Delsarte–Yudin and Cohn–Woo three-point bounds for 16 particles on the sphere S⁵ with the Yukawa repulsion exp(−2r)/r

N = 16 classical particles lie on the unit sphere in ℝ⁶, and r is the chord between two. The energy E sums exp(−2r)/r over all 120 pairs, and E₀ is its minimum.

Bounds are rounded outwards (lower ones down, upper ones up). The percentages that pairs and triples leave or close come from the printed bounds.

Write exp(−2r)/r as f(t), with t = x·y = 1 − r²/2. The zonal polynomials of S⁵ are P₁ = t, P₂ = (6t² − 1)/5, P₃ = (8t³ − 3t)/5, P₄ = (80t⁴ − 48t² + 3)/35, … By the addition theorem, each structure factor S_k = 1 + (1/8) Σ_pairs P_k(t) is a sum of squares. For h = Σ c_k P_k,
E = 128 c₀ − 8 h(1) + Σ_pairs (f − h) + 8 Σ_(k≥1) c_k S_k,
so E₀ ≥ 128 c₀ − 8 h(1) if h ≤ f and c₁, c₂, … ≥ 0.

Where should h touch f? The uniform moments are ⟨t^j⟩ = 0, 1/6, 0, 1/16, … If S₁ to S_m vanished, a particle's 15 partners would have Σ t^j = 16⟨t^j⟩ − 1 = −1, 5/3, −1, 0, … up to j = m. Rule m, the Gauss or Radau quadrature for these sums, puts w partners at each root t of a polynomial. As f's derivatives are nonnegative, its Hermite interpolant there is an h ≤ f. Each has c_k ≥ 0, and proves E₀ ≥ 8 Σ w f. The last column is the rule's own 1 + Σ w P_(m+1)(t), which no real configuration can make negative. All entries are calculated from the unrounded t and w.
m | polynomial | t (w) | f(t) | lower bound | S_(m+1)
1 | 15t + 1 | −1/15 (15) | 0.03688 | 4.425 | −1.9
2 | (t + 1)(21t − 1) | −1 (1.64), 1/21 (13.36) | 0.009158, 0.04585 | 5.021 | −1.0
3 | 27t² + 15t − 2 | −2/3 (3.43), 1/9 (11.57) | 0.01421, 0.05211 | 5.2140 | 1.6
At m = 4, the rule has a root outside (−1, 1). Rule 3 has S₅ = 1.9, S₆ = 0.39, S₇ = 0.68, S₈ = 1.3, S₉ = 1.1, and nothing negative up to k = 16, so by duality those degrees add nothing.

For an explicit h of degree 3, round the nodes to −0.7, −0.7, 0.1, 0.1 (doubled where h is tangent). Calculated unrounded and shown to 6 decimals, f's divided differences are
order 0: 0.013573, 0.013573, 0.050937, 0.050937
order 1: 0.018713, 0.046705, 0.10423
order 2: 0.034989, 0.071906
order 3: 0.046146
h = 0.013573 + 0.018713(t + 0.7) + 0.034989(t + 0.7)² + 0.046146(t + 0.7)²(t − 0.1)
= 0.041556 + 0.08385t + 0.094979t² + 0.046146t³
= 0.057385 + 0.101154 P₁ + 0.079149 P₂ + 0.028841 P₃.
Here f − h = (t + 0.7)²(t − 0.1)² f⁽⁴⁾(ξ)/24 ≥ 0, h(1) = 0.26653 and E₀ ≥ 5.213.

Could real particles follow rule 3? Call its shells A, B. The polynomials ℓ_a = Σ ℓ_ak P_k that are 1 on shell a and 0 on the others are 0.1429 − 1.2857 P₁, 0.8571 + 1.2857 P₁. Sums of their products would be uniform averages, so a pair in shell c, at t, would carry 16 Σ ℓ_ak ℓ_bk P_k(t)/n_k − ℓ_a(1)δ_bc − ℓ_b(1)δ_ac triangles with the other sides a and b, where n_k = 1, 6 counts harmonics. The table uses the unrounded t and ℓ.
ab on c | Gram determinant | count
AA on A | −0.926 | −0.327
AB on A | 0.198 | 2.755
BB on A | 0.514 | 8.816
AA on B | 0.198 | 0.816
AB on B | 0.514 | 2.612
BB on B | 0.966 | 7.959
The count is negative for AA on A. About one particle, each of its B partners would see others at azimuthal cosines −0.688 (×2.612), 0.1 (×7.959), so (from the unrounded values) their structure factors on S⁴ would start 0, 0, 0.28, 1.56, 1.87, 0.28.

For three distinct particles x, y, z let u = x·y, v = x·z, p = y·z − uv and q = (1 − u²)(1 − v²). The zonal polynomials of the azimuths about x become Q₀ = 1, Q₁ = p, Q₂ = (5p² − q)/4, Q₃ = (7p³ − 3pq)/4, Q₄ = (21p⁴ − 14p²q + q²)/8, Q₅ = (33p⁵ − 30p³q + 5pq²)/8, … Averaged over triples, M_k[i, j] = 14⟨u^i v^j Q_k⟩ + ⟨u^(i+j) (1 − u²)^k⟩ is positive semidefinite, by the same addition theorem, and the Gram determinant requires q ≥ p². A semidefinite program adds this up to total degree D, and interval arithmetic verifies its bound.
D | moments | nearest shells t (w) with w > 0.06, uncertified | lower bound | seconds
6 | 22 | −1 (0.3), −0.62 (3.1), −0.004 (3.2), 0.15 (8.4) | 5.2346 | 0.1
8 | 40 | −0.71 (2.7), −0.17 (2.5), 0.12 (8.9), 0.32 (0.9) | 5.2756 | 0.3
10 | 66 | −0.77 (0.7), −0.67 (2.2), −0.01 (6.6), 0.2 (5.1), 0.31 (0.3) | 5.2775 | 0.3
12 | 101 | −0.88 (0.2), −0.68 (2.7), −0.23 (0.1), 0.003 (7.4), 0.23 (4.6) | 5.2781 | 1.6
14 | 146 | …, −0.69 (2.7), −0.47 (0.1), −0.002 (7.2), 0.21 (3.7), 0.26 (1.1) | 5.2783 | 13
16 | 203 | …, −0.7 (1.9), −0.63 (0.9), −0.03 (3.5), 0.03 (4), 0.22 (4.5) | 5.2786 | 42

The best of 1000 numerical descents has, numerically, 9 kinds of site, with t from −0.796 to 0.297. Its verified energy gives 5.2786 ≤ E₀ ≤ 5.2974. Random positions average 9.103, so the correlation energy (the amount that the upper bound saves) is 3.806. Pairs alone leave 2.2% of the correlation energy. Triples close 24.7% of that at D = 6, 73.9% at D = 8, 76.1% at D = 10, 76.9% at D = 12, 77.1% at D = 14 and 77.5% at D = 16, leaving 0.49%.

At D = 8 the gain over pairs (uncertified) falls to 64% without M₀, 30% without M₁ and 66% without M₂. It stays above 95% without any one of q ≥ p², M₃ and M₄. At D = 16, S₁ to S₅ are 0, 0.0030, 0.071, 1.7, 1.5 in the relaxed optimum (where 0 means under 10⁻⁴) and 8.4×10⁻⁷, 0.0021, 0.16, 1.5, 1.5 in the trial. On the trial, the certificate's slack comes from M₃ (32%), M₄ (25%), penalized triangles (22%), M₂ (8%), M₀ (7%), M₁ (6%) and smaller terms (under 1%). No pair's slack can exceed the gap, so interval bounds on it show that a ground state has every r ≥ 0.4.